Moment hierarchy for the spin-1 Heisenberg model on the square-octagon lattice, J = (1, 1)

Spins 1 sit on the infinite square-octagon lattice (4.8²). Its 2D cell has four sites (A1 to A4), and A4(0,−1) is A4 shifted by (0,−1) cells. Each cell's six bonds form two symmetry classes:
class 1, J₁ = 1: A1–A2, A1–A3, A2–A4, A3–A4 (making squares)
class 2, J₂ = 1: A1–A4(0,−1), A2–A3(1,0) (making dimers)
H = Σ J Sᵢ·Sⱼ counts each bond once, with ħ = 1. Bound the ground-state energy per site, e.

Bounds and proved ranges are rounded outwards (lower ends down, upper ends up), and a tiny safety margin can shift even round values. Gaps and percentages come from the printed numbers.

Let c₁, c₂ be the means of ⟨S·S⟩ over each class. Then e = c₁ + 0.5 c₂. Squares give a first bound. Their four-spin terms cancel by S×S = iS, and an unbonded pair is given its extreme S·S.
Let S be A1's spin, and L₁ the sum over A2, A3 and L₂ the spin of A4(0,−1). For U = −4S − L₁ − L₂ + iS×(L₁ + L₂) and V = 4 + S·(L₁ + L₂),
  0 ≤ U†·U + V² = 48 + 21S·L₁ + 21S·L₂ + 3L₁² + 6L₁·L₂ + 3L₂².
On average S·L₁ = 2c₁, S·L₂ = c₂, L₁² ≤ 6, L₁·L₂ ≤ 2 and L₂² = 2, so 42c₁ + 21c₂ ≥ −84.
Multiplying by 1/42 gives e ≥ −2.0000.

Any state bounds e from above. These repeat a unit along the given cell vectors, perhaps with commuting or disjoint gates on top, so that interval arithmetic can evaluate them on the infinite lattice.
optimized unit | repeated by | e ≤
eight unentangled spins | (1,1) (1,−1) | −1.5 + 10⁻⁶
eight spins with 12 commuting gates exp(−iθSᶻSᶻ), one a bond, in local axes | (1,1) (1,−1) | −1.7696
one 8-site cluster | (1,1) (1,−1) | −1.7465
one 8-site cluster joined by two 3-site and one 2-site gate | (1,1) (1,−1) | −1.8284

The matrix ⟨P†Q⟩ over any list of operators is positive semidefinite in every state. A ground state averaged over symmetries keeps its energy, so entries can be equated under translations and 8 point operations, and many vanish or coincide by spin symmetries and time reversal. Optimizing over the remaining entries, or moments, is a semidefinite program, whose dual certificate is verified in interval arithmetic. The list is centred on A1, with 1 included, and reach is the sum of an operator's sites' distances from the centre, in bonds. For example, with A1, A2, A4(0,−1) as sites 0 to 2, the matrix's real part, summed over components, includes
P \ Q | S₀ | S₁ | S₂ | iS₀×S₁ | iS₀×S₂
S₀ | 2 | c₁ | c₂ | −c₁ | −c₂
S₁ | c₁ | 2 | ⟨S₁·S₂⟩ | c₁ | 0
S₂ | c₂ | ⟨S₁·S₂⟩ | 2 | 0 | c₂
iS₀×S₁ | −c₁ | c₁ | 0 | 4 − c₁ − ⟨(S₀·S₁)²⟩ | 2⟨S₁·S₂⟩ − Re⟨(S₀·S₁)(S₀·S₂)⟩
iS₀×S₂ | −c₂ | 0 | c₂ | 2⟨S₁·S₂⟩ − Re⟨(S₀·S₁)(S₀·S₂)⟩ | 4 − c₂ − ⟨(S₀·S₂)²⟩

rung | operators added (how many) | moments | e ≥ | relative gap to −1.8284 | uncertified c₁, c₂ | seconds
1 | Sᵢ to reach 1 (4) | 4 | −3.0001 | 64% | −2.00, −2.00 | <0.1
2 | Sᵢ to reach 8 (97) | 128 | −3.0001 | 64% | −2.00, −2.00 | <0.1
3 | Sᵢ·Sⱼ on bonds to reach 9 (51) | 218 | −3.0001 | 64% | −2.00, −2.00 | 0.1
4 | Sᵢ×Sⱼ on bonds to reach 9 (51) | 389 | −1.9070 | 4.3% | −1.28, −1.25 | 0.6
5 | rank-2 SᵢSⱼ on bonds to reach 9 (51) | 389 | −1.9070 | 4.3% | −1.28, −1.25 | 0.6
6 | products of spins two steps apart to reach 4 (60) | 840 | −1.8899 | 3.4% | −1.27, −1.24 | 1
7 | three-spin products to reach 4 (40) | 1398 | −1.8742 | 2.5% | −1.27, −1.21 | 2
8 | Sᵢ·Sⱼ on bonds to reach 15 (129); Sᵢ×Sⱼ on bonds to reach 15 (129); rank-2 SᵢSⱼ on bonds to reach 15 (129); products of spins two steps apart to reach 12 (420); three-spin products to reach 10 (192) | 5890 | −1.8680 | 2.2% | −1.26, −1.21 | 130
Rank 2 is the symmetric traceless part of the tensor product, and pairs two steps apart get all three products. Three-spin products live on connected triples, as Sᵢ(Sⱼ·Sₖ) and Sᵢ·(Sⱼ×Sₖ). The levels of a two-arm star require 2c₁ ≥ −3, but rungs 1, 2 and 3 have −4.00, −4.00 and −4.00. Rung 4 has −2.56.

Starting from rung 7's −1.8742, each group of operators is either dropped or extended by one shell, and the extensions' gains were used to choose rung 8:
operators | e ≥ if dropped | next reach (how many) | moments | e ≥ if extended
Sᵢ | −1.9266 | not run | – | –
Sᵢ·Sⱼ on bonds | −1.8834 | 11 (72) | 1478 | −1.8741
Sᵢ×Sⱼ on bonds | −1.9157 | 11 (72) | 1557 | −1.8733
rank-2 SᵢSⱼ on bonds | −1.8742 | 11 (72) | 1637 | −1.8742
products of spins two steps apart | −1.8835 | 6 (120) | 1687 | −1.8728
three-spin products | −1.8899 | 5 (52) | 1531 | −1.8738
Dropping Sᵢ costs most, 0.0524 or 114% of that rung's gap. Of the extensions that were run, that of products of spins two steps apart gains most, 0.0014 or 3.1% of that rung's gap.

Rung 8 raises the −2.0000 worked out above to −1.8680, with a separate certificate that isn't printed. So −1.8680 ≤ e ≤ −1.8284, which is 0.3284 to 0.3680 below the unentangled state's −1.5. Quantum Monte Carlo on 1024 sites at temperature 1/20 gives an uncertified −1.8429 ± 0.0004, 63% of the way from the lower bound to the upper. Minimizing and maximizing a mean under rung 7 and e ≤ −1.8284 bounds it too.
symmetry-averaged mean | rung 8, uncertified | best trial state | proved range
c₁ | −1.265 | −1.242 | −1.391 to −1.091
c₂ | −1.206 | −1.174 | −1.474 to −0.876
S·S on A1–A4 (2 steps) | 0.916 | not run | 0.720 to 0.997
S·S on A1–A2(−1,0) (2 steps) | 0.796 | not run | 0.577 to 0.938
S·S on A1–A1(1,0) (3 steps) | −0.720 | not run | −1.030 to −0.342
S·S on A1–A1(0,1) (3 steps) | −0.755 | not run | −1.039 to −0.423
S·S on A1–A4(1,−1) (4 steps) | 0.696 | not run | not run

At other values of the spin S, rung 7 and a state with commuting gates, its repeating unit and angles chosen afresh for each row, give these bounds, beside the rung's uncertified means, all divided by S²:
S | e/S² ≥ | e/S² ≤ | relative gap | c₁ | c₂ | S·S on A1–A4
1/2 | −2.2889 | −2.0765 | 10% | −1.60 | −1.38 | 0.89
3/2 | −1.7403 | −1.6755 | 3.9% | −1.17 | −1.14 | 0.94
2 | −1.6765 | −1.6300 | 2.9% | −1.13 | −1.10 | 0.96
5/2 | −1.6394 | −1.6032 | 2.3% | −1.10 | −1.08 | 0.97
3 | −1.6152 | −1.5856 | 1.9% | −1.08 | −1.07 | 0.97